Lower bounds from smaller clusters, for charges (−3, −1, +6, −2) of masses (10, 3, 1.5, 1)

Four point charges move in continuous three-dimensional space, with H = Σ pᵢ²/2mᵢ + Σᵢ<ⱼ qᵢqⱼ/rᵢⱼ and ħ = 1. Particles 1 to 4 have charges −3, −1, +6, −2 and masses 10, 3, 1.5, 1. E is the bottom of the spectrum, at zero total momentum. Labels such as 13 name groups of particles. Bound E by splitting H.

Bounds are rounded outwards (lower ones down, upper ones up). Gaps, and percentages of them, come from the printed numbers.

If H is split into pieces, E is at least the sum of their ground energies. An attraction −g/r with kinetic energy νk²/2, where the momentum k is conjugate to the separation, has the ground energy −g²/(2ν). An isolated pair has ν = 1/mᵢ + 1/mⱼ:
attracting pairs | g | ν | energy alone
13 | 18 | 23/30 | −211.3
23 | 6 | 1 | −18
34 | 12 | 5/3 | −43.2

Drop the repulsions (12, 14, 24) and divide each particle's kinetic energy equally among its attractions. Rounded down, the pairs get ν₁₃ = 0.3222; ν₂₃ = 5/9; ν₃₄ = 11/9, so E ≥ −½[324/0.3222 + 36/(5/9) + 144/(11/9)] ≥ −594.11. Better, particle 3 gives all to 13. Then ν₁₃ = 23/30; ν₂₃ = 1/3; ν₃₄ = 1, and E ≥ −½[324/(23/30) + 36/(1/3) + 144/1] ≥ −337.31.

At zero total momentum p₁ can be eliminated, and any combination Σcₙpₙ with cⱼ − cᵢ = 1 (and c₁ = 0) is conjugate to the separation of i and j. A semidefinite program picks
k₁₃ = 0.237p₂ + p₃ + 0.299p₄, ν₁₃ = 0.739
k₂₃ = −0.845p₂ + 0.155p₃ − 0.028p₄, ν₂₃ = 0.546
k₃₄ = 0.03p₂ − 0.103p₃ + 0.897p₄, ν₃₄ = 1.284
To three decimals, Σνk² is 0.433p₂² + 0.766p₃² + 1.1p₄² + 0.199p₂·p₃ + 0.2p₂·p₄ + 0.2p₃·p₄, and twice the kinetic energy is 0.433p₂² + 0.767p₃² + 1.1p₄² + 0.2p₂·p₃ + 0.2p₂·p₄ + 0.2p₃·p₄. Unrounded, the latter minus the former is positive semidefinite. So E ≥ −½[324/0.739 + 36/0.546 + 144/1.284] ≥ −308.26.

A triple can also keep part of a repulsion. Each takes a positive part of the kinetic form, which fixes its three ν (rounded here, with their shares of the isolated values; the rest of each is spent in triples that lack that pair). Its energy is at least inf (hφ)/φ for its Hamiltonian h and any φ > 0 (Barta). Here log φ is a polynomial of 255 terms in compactified distances, and Bernstein expansions verify the infimum. With optimized shares:
123: potential −7.38/r₁₃ − 4.02/r₂₃ + 3/r₁₂, with ν₁₃ = 0.3139 (41%), ν₂₃ = 0.4591 (46%), ν₁₂ = 0.1660 (38%). Its pair 13 alone would have −86.75, and the triple is above −89.764.
134: potential −10.62/r₁₃ − 8.4/r₃₄ + 6/r₁₄, with ν₁₃ = 0.4517 (59%), ν₃₄ = 0.8941 (54%), ν₁₄ = 0.4777 (43%). Its pair 13 alone would have −124.8, and the triple is above −131.029.
234: potential −1.98/r₂₃ − 3.6/r₃₄ + 2/r₂₄, with ν₂₃ = 0.2718 (27%), ν₃₄ = 0.6310 (38%), ν₂₄ = 0.6351 (48%). Its pair 34 alone would have −10.27, and the triple is above −10.874.
So E ≥ −89.764 − 131.029 − 10.874 ≥ −231.67.

From above, 200 correlated Gaussians give E ≤ −230.07, in ball arithmetic. Relative to that energy:
pieces | E ≥ | gap | seconds
pairs, equal shares | −594.11 | 158% | –
pairs, tuned shares | −337.31 | 47% | –
pairs, mixed momenta | −308.26 | 34% | 0.02
triples | −231.67 | 0.70% | 40
Thus −231.67 ≤ E ≤ −230.07, from the row for triples. Triples close 98% of the gap that pairs leave.

The rest is uncertified. The triples' own trial energies add up to −231.10, so up to about 36% of their gap comes from bounding them, and the rest from the splitting. With the repulsions dropped, the best triples would give about −304. In the Gaussian state the repulsion is 14.4 (12), 26.5 (14) and 5.54 (24), or 59% of the pairs' gap of 78.19. Each triple's mean in that state exceeds its bound. The last column is the loss, relative to |E|, of the best splitting without that triple and its copies.
triple | mean | excess, over all copies | loss without it
123 | −89.240 | 0.524 | 11%
134 | −130.416 | 0.613 | 18%
234 | −10.419 | 0.455 | 2.6%

The relaxations' optimal ⟨1/r⟩, beside the Gaussian state's:
pairs | coupling | pairs' optimum | triples' optimum | Gaussians
12 | +3 | dropped | 5.2 | 4.79
13 | −18 | 24.4 | 23 | 23.5
14 | +6 | dropped | 4.4 | 4.41
23 | −6 | 11.0 | 5.3 | 4.81
24 | +2 | dropped | 2.6 | 2.77
34 | −12 | 9.35 | 4.6 | 4.53